15 particles with the Coulomb repulsion 1/r in a periodic 3D cell

15 identical classical particles lie in a periodic cell of volume 15, which is a cube. They and their images interact by v(r) = 1/r, in a uniform neutralizing background. Enclose e₀, the least value of the energy per particle e.

Bounds, including those on the frustration, are rounded outwards (lower ones down, upper ones up). Gaps come from the printed bounds.

The edges are 2.466, 2.466, 2.466, and the wave exp(2πik·x) with indices (n₁ n₂ n₃) has k² = q/6.082, where q = n₁² + n₂² + n₃². Take Ewald's split v = s + w with s = erfc(√π r)/r, and let a hat denote the Fourier transform. Then e = b + ½ Σ s(r) + ½ Σ m ŵ(k). The first sum is over a particle's partners and images, averaged over particles, and the second over k ≠ 0, with m = |Σ exp(2πik·x)|²/225. The constant is b = [−ŝ(0) − w(0)]/2 = −1.5. Both sums are nonnegative, and a particle's own images give 7.71×10⁻¹⁰, so e₀ ≥ −1.5000.

A Bravais lattice fits if its reciprocal basis has integer indices with determinant ±15. The best found are:
basis | q | first three r (partners) | ½ Σ s | ½ Σ m ŵ | e, at most
(1 −1 −2) (2 −1 1) (0 3 0) | 6, 6, 9 | 0.973 (2), 1.103 (4), 1.163 (4) | 0.0325 | 0.0371 | −1.4304
(1 0 2) (2 −1 −1) (0 3 0) | 5, 6, 9 | 0.901 (2), 1.103 (6), 1.424 (4) | 0.04291 | 0.04954 | −1.4075
(1 −1 −2) (1 2 1) (2 −1 2) | 6, 6, 9 | 0.854 (2), 1.163 (2), 1.197 (4) | 0.04761 | 0.04674 | −1.4056
(1 0 2) (1 2 −1) (2 −1 −2) | 5, 6, 9 | 0.885 (2), 1.053 (2), 1.163 (2) | 0.0447 | 0.0500 | −1.4053
The best of 304 numerical descents is lower by 0.0017. A particle's nearest partners average 2.13 at 1.01, 1.6 at 1.05, 1.6 at 1.09, 1.6 at 1.15, 1.6 at 1.17 and 2.4 at 1.23, and its verified energy gives e₀ ≤ −1.4321.

Following Delsarte and Yudin, move a function g(x) = Σ g_k cos(2πk·x)/15 from the first sum to the second. Both stay nonnegative if g lies below s summed over images and g_k ≥ −ŵ(k), and the bound rises by [g₀ − g(0)]/2. Linear programs find g, and Taylor bounds on boxes prove the inequality. Gaps are relative to the 0.0679 between b and the upper bound. Unused waves have g_k = 0, so their ½ Σ m ŵ is dropped, which is listed for the best trial on the same scale. The relaxed (dual) optimum can give an unused wave an impossible m ≤ −0.002, and the first with k² < 5.5 is named.
q up to | waves | lower bound | gap | dropped | violated | seconds
2 | 18 | −1.4913 | 87% | 51% | m(1 1 1) = −0.47 | 0.1
4 | 32 | −1.4765 | 65% | 47% | m(2 1 0) = −0.10 | 0.2
6 | 80 | −1.4655 | 49% | 29% | m(3 1 1) = −0.040 | 0.1
14 | 250 | −1.4422 | 15% | 0.12% | m(4 1 0) = −0.027 | 0.3
22 | 460 | −1.4419 | 14% | under 0.1% | m(5 1 0) = −0.033 | 0.5
29 | 690 | −1.4419 | 14% | under 0.1% | m(5 2 1) = −0.0032 | 0.8
So −1.4419 ≤ e₀ ≤ −1.4321.

Some waves of the best certificate, with m averaged over those related by symmetry (uncertified; 0 means zero within the solvers' tolerance):
indices | number | q | k | ŵ | ŵ + g_k | m, relaxed | m, trial
(1 0 0) | 6 | 1 | 0.405 | 1.16 | 1.13 | 0 | 4×10⁻⁶
(1 1 0) | 12 | 2 | 0.573 | 0.345 | 0.306 | 0 | 0.0011
(1 1 1) | 8 | 3 | 0.702 | 0.137 | 0.0997 | 0 | 0.0050
(2 0 0) | 6 | 4 | 0.811 | 0.0613 | 0.0322 | 0 | 2×10⁻⁷
(2 1 0) | 24 | 5 | 0.907 | 0.0293 | 0.0053 | 0 | 0.013
(2 1 1) | 24 | 6 | 0.993 | 0.0145 | 0 | 0.061 | 0.047
(2 2 0) | 12 | 8 | 1.147 | 0.00388 | 0 | 0.79 | 0.78
(2 2 1) | 24 | 9 | 1.216 | 0.00206 | 0 | 0.029 | 0.010
(3 0 0) | 6 | 9 | 1.216 | 0.00206 | 0 | 0.11 | 0.053
(3 1 0) | 24 | 10 | 1.282 | 0.00111 | 0 | 0.028 | 0.023
Over all waves, and from unrounded values, the trial's ½ Σ (ŵ + g_k) m is 68% of the gap, with 21% from (1 1 0), and its pairs' s − g is the rest.

The infinite bcc crystal has e = −1.4442. This cell provably frustrates it, by between 0.0023 and 0.013 per particle.